Exactly solvable pieces for the SU(4) Heisenberg model on the Cairo pentagonal lattice, J = (1, 1/2)

SU(4) spins, each with four colours, sit on the infinite Cairo pentagonal lattice (the dual of the tiling 3².4.3.4). Its 2D cell has six sites (A1, A2, B1 to B4), and B2(0,−1) is B2 shifted by (0,−1) cells. Each cell's ten bonds form two symmetry classes:
class 1, J₁ = 1: A1–B1, A1–B2(0,−1), A1–B3, A1–B4, A2–B1(1,0), A2–B2, A2–B3, A2–B4(1,1) (making a connected net)
class 2, J₂ = 1/2: B1–B2, B3–B4(1,0) (making dimers)
H = Σ J Pᵢⱼ counts each bond once, and Pᵢⱼ swaps two sites' colours. Bound the ground-state energy per site, e.

Decimal bounds are rounded outwards (lower ones down, upper ones up). Gaps and percentages come from the printed numbers.

Let pₖ be the mean of ⟨P⟩ over class k. The classes have 4/3 and 1/3 bonds per site, so e = (4/3)p₁ + (1/6)p₂. An operator inequality on a small piece, averaged over its symmetry copies, constrains p₁ and p₂ in any state. Minimizing e under such constraints gives a lower bound. A piece's sites are numbered as listed. The sum C of all swaps within a set equals Σ (column − row) over the boxes of its Young diagram, which has at most four rows, and subsets' diagrams combine by the Littlewood–Richardson rule. Diagrams are given by row lengths, in the order of the C terms.

Single bonds allow −1 ≤ p₁, p₂ ≤ 1, so e ≥ −3/2, with the optimum p = (−1, −1).

Stars.
(a) On the four-arm star {A1, B1, B3, B4, B2(0,−1)}, P₁₂+P₁₃+P₁₄+P₁₅ = C(1…5) − C(2…5) has minimum −3, at [2,1³] [2,1,1] (C = −5, −2), and next −2, for example at [2,2,1] [2,2] (C = −2, 0). Its four bonds of class 1 give 4p₁ ≥ −3, which the last optimum's −4 violates.
By p₂ ≥ −1 and (a), e = (1/6)p₂ + (1/3)(4p₁) ≥ −1/6 − 1 = −7/6, now at p = (−3/4, −1).

Trial states give upper bounds.
A group of n sites, antisymmetrized in n colours, has P = −1 inside. Between groups of n and m sites with s colours in common, ⟨P⟩ = s/(nm).
Colour {A1, B1, B4} with 1,2,3 and {A2, B2, B3} with 1,2,4, and repeat in every cell. Then p₁ = (4 × (−1) + 4 × 2/9)/8 = −7/18 and p₂ = 2/9, so e ≤ −13/27 < −0.4814.
Colour {A1, A2, B3, B1(1,0)} with 1,2,3,4, {B2, A1(0,1), B3(0,1), B4(0,1)} with 1,2,3,4 and {B4, B1(0,−1), A2(−1,−1), B2(−1,−1)} with 1,2,3,4, and repeat by (1,0) and (0,2). Then p₁ = (9 × (−1) + 7 × 1/4)/16 = −29/64 and p₂ = 1/4, so e ≤ −9/16 = −0.5625.
Random colours have e = 3/8, and the second state gains 15/16 on that.

Each row keeps the pieces above it, except in the last column. Gaps run from the exact fractions above to the −9/16 of the second state, relative to that gain.
pieces added | inequalities kept for these pieces (the strongest for each left side) | e ≥ | gap | e ≥ from these and single bonds
single bonds | 4 | −1.5000 | 100% | −1.5000
stars | 3 | −1.1667 | 64% | −1.1667
Of the inequalities kept in all rows together, two aren't printed above, as no bound in the table needs them.

So −1.1667 ≤ e ≤ −0.5625. The second state leaves slack 5/4 in p₂ ≥ −1 and 19/16 in (a). Multiplied by 1/6 and 1/3, that is 34% and 66% of the gap of 29/48. With e ≤ −9/16, the inequalities above force −0.750 ≤ p₁ ≤ −0.296. Separable pairs have p₁ ≥ 0, so there are entangled bonds in class 1.

With unweighted pieces alone, the bound depends on the number of colours as follows:
colours | inequalities that decide | e ≥
2 | 2p₁ + p₂ ≥ −1 (three-arm star); 4p₁ ≥ −1 (four-arm star) | −5/12
3 | 2p₁ + p₂ ≥ −2 (three-arm star); 4p₁ ≥ −2 (four-arm star) | −5/6
4 | p₂ ≥ −1 (bond); 4p₁ ≥ −3 (four-arm star) | −7/6
5, 6 or 8 | p₁ ≥ −1 (bond); p₂ ≥ −1 (bond) | −3/2